The mixture A₃B₂C in a three-dimensional trap, with Gaussian forces

Three bosons A of mass 1, two bosons B of mass 2 and one particle C of mass 1 move in ℝ³, each with p²/2m + ½mx² (ħ = ω = 1). A pair at distance r has V = −0.5 exp(−r²/2.25) for AA, V = −1.5 exp(−r²/2.25) for AB, V = −exp(−r²/2.25) for AC, V = exp(−r²/2.25) for BB and V = −2 exp(−r²/2.25) for BC. E is the ground-state energy.

Bounds, including those on the pairs' levels, are rounded outwards (lower ones down, upper ones up). The gap and percentages come from the printed numbers.

The total mass is 3 + 4 + 1 = 8. Post's identity makes H − 3/2 a sum of pair terms ½wp² + ½kr² + V, with k = mm′/8 and w = (m + m′)²/(8mm′). Bazley's projection certifies their levels.
pair | number | k | w | √(wk) | first order | level ≥
AA | 3 | 1/8 | 1/2 | 0.2500 | 0.3750 − 0.1926 | 0.1550
AB | 6 | 1/4 | 9/16 | 0.3750 | 0.5625 − 0.6971 | −0.2768
AC | 3 | 1/8 | 1/2 | 0.2500 | 0.3750 − 0.3852 | −0.1116
BB | 1 | 1/2 | 1/2 | 0.5000 | 0.7500 + 0.5760 | 1.2696
BC | 2 | 1/4 | 9/16 | 0.3750 | 0.5625 − 0.9295 | −0.6024
So E ≥ 1.5 + 3 × 0.1550 − 6 × 0.2768 − 3 × 0.1116 + 1.2696 − 2 × 0.6024 = 0.0342.

The internal kinetic energy of A₃ and B₂ can be reshared, since any normalized mix of pᵢ − P/N, pⱼ − P′/N′ and two species' relative momentum is conjugate to r, with P and P′ their total momenta. A share s from N bosons of total mass M gives like pairs w = 4s/M, and n unlike pairs √w = Σ√(s(N − 1)²/Mn) + √((M + M′)²/8MM′n). A gives 0.287 (was 3/8) to AA, 0.56 (was 1/2) to AB and 0.153 (was 1/8) to AC; B gives 0.663 (was 3/8) to AB, 0.046 (was 1/2) to BB and 0.291 (was 1/8) to BC (0.65 s to optimize).
pair | w, rounded down | √(wk) | first order | level ≥
AA | 0.287 × 4/3 ≥ 0.38266 | 0.2187 | 0.3281 − 0.2110 | 0.0864
AB | [√(0.56 × 2/9) + √(0.663 × 1/24) + √(49/576)]² ≥ 0.65713 | 0.4053 | 0.6080 − 0.6646 | −0.1936
AC | [√(0.153 × 4/9) + √(2/9)]² ≥ 0.53607 | 0.25886 | 0.3883 − 0.3758 | −0.0862
BB | 0.046 × 1 ≥ 0.046000 | 0.15166 | 0.2275 + 0.8272 | 0.9666
BC | [√(0.291 × 1/8) + √(25/64)]² ≥ 0.66540 | 0.40786 | 0.6118 − 0.8827 | −0.4989
Now E ≥ 1.5 + 3 × 0.0864 − 6 × 0.1936 − 3 × 0.0862 + 0.9666 − 2 × 0.4989 = 0.3078.

From above take exp(−½Σar²), with a = 0.19 for AA, 0.46 for AB, 0.24 for AC, 0.42 for BB and 0.52 for BC. A pair has ⟨r²⟩ = (3/2)R and ⟨exp(−r²/2.25)⟩ = (1 + R/2.25)^(−3/2), where R is its resistance in a network of conductances a. Modes within A have stiffness 3 × 0.19 + 2 × 0.46 + 1 × 0.24 = 1.73 and within B have stiffness 3 × 0.46 + 2 × 0.42 + 1 × 0.52 = 2.74. Energies are rounded up.
pair | R | (3/4)a(1/m + 1/m′) | (3/4)kR | ⟨V⟩ | all such pairs
AA | 2/1.73 ≈ 1.15607 | 0.28500 | 0.10839 | −0.26845 | 0.37482
AB | (2/3)/1.73 + (1/2)/2.74 + 1/3.18545 ≈ 0.88177 | 0.51750 | 0.16534 | −0.91344 | −1.38360
AC | (2/3)/1.73 + 1/1.47537 ≈ 1.06315 | 0.36000 | 0.09968 | −0.55964 | −0.29988
BB | 2/2.74 ≈ 0.72993 | 0.31500 | 0.27373 | 0.65610 | 1.24483
BC | (1/2)/2.74 + 1/1.611034 ≈ 0.803201 | 0.58500 | 0.15061 | −1.26523 | −1.05924
With the centre of mass, E ≤ 0.3770.

So 0.3078 ≤ E ≤ 0.3770. The gap 0.0692 is 0.62% of the trial state's Σ|⟨V⟩| = 11.2, and resharing closed 80% of Post's. Gaussians of the unrounded widths overshoot the reshared levels by totals of 0.0054 for AA, 0.0266 for AB, 0.0132 for AC, 0.0105 for BB and 0.0112 for BC, leaving 0.0023 for the trial state's extra kinetic energy and rounding. Attraction wins, as E is below the free 9. Without the trap this state has internal energy −3.314 or less, so some of the atoms bind by themselves.

Changing only AB gives:
V for AB | A's share to AB | Post | reshared | upper
1.5 exp(−r²/2.25) | 0.13 | 8.173 | 8.676 | 9.453
−0.75 exp(−r²/2.25) | 0.46 | 2.741 | 2.943 | 3.016
−3 exp(−r²/2.25) | 0.695 | −6.079 | −5.484 | −5.393